The order of the low levels of CH₂⁶⁺ (isosceles triangle with apex angle 90°, R = 1.5 bohr)

Two electrons move in the continuum around fixed nuclei: H(1) and H(2) are each a distance R from C, at an angle of 90°, where R = 1.5. In atomic units Ĥ = h₁ + h₂ + 1/r₁₂, with h = −∇²/2 − 1/r_H(1) − 6/r_C − 1/r_H(2). Energies omit the nuclear repulsion, 2·6/1.5 + 1/2.121 ≈ 8.471. The point group is C2v, with H(1) at (0, 1.06, −0.80), C at (0, 0, 0.27) and H(2) at (0, −1.06, −0.80). Levels are numbered 1¹A₁, 2¹A₁, … in each sector. How much of their order can be proved?

Bounds are rounded outwards (lower ones down, upper ones up). Gaps come from the printed numbers.

The states of h below −1.53 are counted by the eigenvalues above 1 of its Birman–Schwinger kernel. Expanding that in 1950 Sturmians, with a bound on the rest, shows that eigenvalue number 31 is at most 0.938, so there are only 30: 13×a₁ + 7×b₂ + 7×b₁ + 3×a₂. Gaussian orbitals |i⟩ approximate those, and 7×a₁ + 4×b₂ + 3×b₁ + a₂ more allow for correlation. Bounds on their residuals prove h ≥ Σ eᵢ|i⟩⟨i| − 1.53(1 − P), where P projects on all 45. These are the main ones used below, with their radius about the centre of charge, their mean inverse distance from each kind of centre (which shows where they sit) and their e:

orbital | √⟨r²⟩ | ⟨1/r_H(1)⟩ | ⟨1/r_C⟩ | e
1a₁ | 0.391 | 0.67 | 6.00 | −19.339
2a₁ | 0.901 | 0.88 | 1.45 | −6.195
1b₂ | 0.941 | 0.75 | 1.46 | −5.923
1b₁ | 0.916 | 0.63 | 1.52 | −5.751
3a₁ | 1.1 | 0.53 | 1.54 | −5.556
2b₂ | 1.5 | 1.02 | 0.82 | −3.769
4a₁ | 1.6 | 0.90 | 0.88 | −3.571
5a₁ | 1.6 | 0.69 | 0.74 | −3.251
2b₁ | 1.6 | 0.63 | 0.76 | −3.187
1a₂ | 1.6 | 0.59 | 0.73 | −3.115

Without repulsion a configuration has its bare energy, the sum of its e. A state with an electron outside P is only known to lie above −19.339 − 1.53 = −20.869, a ceiling on every bound from these orbitals. Bazley's projection restores part of the repulsion: by Cauchy–Schwarz, 1/r₁₂ is at least the operator that is (Q r₁₂ Q)⁻¹ on a set Q of configurations and 0 elsewhere, so that replacement lowers every level. Here Q holds all 2025 products, and the true Ĥ in the same space gives upper bounds (39 s). Each gap is relative to the level's distance below the one-electron ion at −19.334.

level | leading configuration (uncertified) | its bare energy | lower | upper | gap
1¹A₁ | (1a₁)² 99% | −19.339 − 19.339 = −38.678 | −35.319 | −35.066 | 1.6%
1³A₁ | 1a₁ 2a₁ 96% | −19.339 − 6.195 = −25.534 | −24.403 | −24.389 | 0.28%
2¹A₁ | 1a₁ 2a₁ 95% | −19.339 − 6.195 = −25.534 | −24.271 | −24.231 | 0.82%
1³B₂ | 1a₁ 1b₂ 97% | −19.339 − 5.923 = −25.262 | −24.024 | −24.008 | 0.34%
1¹B₂ | 1a₁ 1b₂ 94% | −19.339 − 5.923 = −25.262 | −23.925 | −23.890 | 0.77%
1³B₁ | 1a₁ 1b₁ 97% | −19.339 − 5.751 = −25.090 | −23.799 | −23.781 | 0.40%
2³A₁ | 1a₁ 3a₁ 96% | −19.339 − 5.556 = −24.895 | −23.688 | −23.672 | 0.37%
1¹B₁ | 1a₁ 1b₁ 96% | −19.339 − 5.751 = −25.090 | −23.683 | −23.643 | 0.93%
3¹A₁ | 1a₁ 3a₁ 95% | −19.339 − 5.556 = −24.895 | −23.545 | −23.500 | 1.1%
2³B₂ | 1a₁ 2b₂ 96% | −19.339 − 3.769 = −23.108 | −22.342 | −22.319 | 0.77%
2¹B₂ | 1a₁ 2b₂ 93% | −19.339 − 3.769 = −23.108 | −22.309 | −22.277 | 1.1%
3³A₁ | 1a₁ 4a₁ 95% | −19.339 − 3.571 = −22.910 | −22.163 | −22.143 | 0.71%
4¹A₁ | 1a₁ 4a₁ 92% | −19.339 − 3.571 = −22.910 | −22.101 | −22.063 | 1.4%
4³A₁ | 1a₁ 5a₁ 97% | −19.339 − 3.251 = −22.590 | −21.907 | −21.884 | 0.90%
5¹A₁ | 1a₁ 5a₁ 96% | −19.339 − 3.251 = −22.590 | −21.903 | −21.879 | 0.94%
2³B₁ | 1a₁ 2b₁ 96% | −19.339 − 3.187 = −22.526 | −21.835 | −21.812 | 0.93%
2¹B₁ | 1a₁ 2b₁ 94% | −19.339 − 3.187 = −22.526 | −21.819 | −21.791 | 1.1%
1³A₂ | 1a₁ 1a₂ 97% | −19.339 − 3.115 = −22.454 | −21.776 | −21.753 | 0.95%
1¹A₂ | 1a₁ 1a₂ 97% | −19.339 − 3.115 = −22.454 | −21.774 | −21.751 | 0.95%

The same calculation puts every other level at −21.702 or above, so exactly 10·1 + 9·3 = 37 states lie lower, counting each level's spin and spatial degeneracy. The proved order is 1¹A₁ < 1³A₁ < 2¹A₁ < 1³B₂ < 1¹B₂ < 1³B₁ < {2³A₁, 1¹B₁} < 3¹A₁ < 2³B₂ < 2¹B₂ < 3³A₁ < 4¹A₁ < {4³A₁, 5¹A₁} < {2³B₁, 2¹B₁} < {1³A₂, 1¹A₂}, with overlapping enclosures in braces.

Separate Temple–Lehmann bounds with correlated Gaussians narrow 1¹A₁ to [−35.074783, −35.074753], 1³A₁ to [−24.391387, −24.390566], 2¹A₁ to [−24.23389, −24.23329], 1³B₂ to [−24.010168, −24.009287] and 3¹A₁ to [−23.50481, −23.50389].

Where one configuration makes up at least half of both a triplet and a singlet of the same symmetry, the best of these enclosures test Hund's rule. The means are those of the pure configuration in each spin:

configuration | levels | ⟨r₁₂⟩ | ⟨1/r₁₂⟩ | singlet − triplet | lower level
1a₁ 2a₁ | 1³A₁, 2¹A₁ | 0.992, 0.962 | 1.21, 1.43 | [0.156676, 0.158097] | triplet
1a₁ 1b₂ | 1³B₂, 1¹B₂ | 0.917, 0.873 | 1.33, 1.52 | [0.084287, 0.120168] | triplet
1a₁ 1b₁ | 1³B₁, 1¹B₁ | 0.881, 0.835 | 1.37, 1.58 | [0.098, 0.156] | triplet
1a₁ 3a₁ | 2³A₁, 3¹A₁ | 0.951, 0.921 | 1.26, 1.51 | [0.16719, 0.18411] | triplet
1a₁ 2b₂ | 2³B₂, 2¹B₂ | 1.55, 1.54 | 0.791, 0.837 | [0.010, 0.065] | triplet
1a₁ 4a₁ | 3³A₁, 4¹A₁ | 1.66, 1.65 | 0.778, 0.867 | [0.042, 0.100] | triplet
1a₁ 5a₁ | 4³A₁, 5¹A₁ | 1.58, 1.58 | 0.733, 0.740 | [−0.019, 0.028] | undecided
1a₁ 2b₁ | 2³B₁, 2¹B₁ | 1.64, 1.64 | 0.739, 0.766 | [−0.007, 0.044] | undecided
1a₁ 1a₂ | 1³A₂, 1¹A₂ | 1.59, 1.59 | 0.731, 0.735 | [−0.021, 0.025] | undecided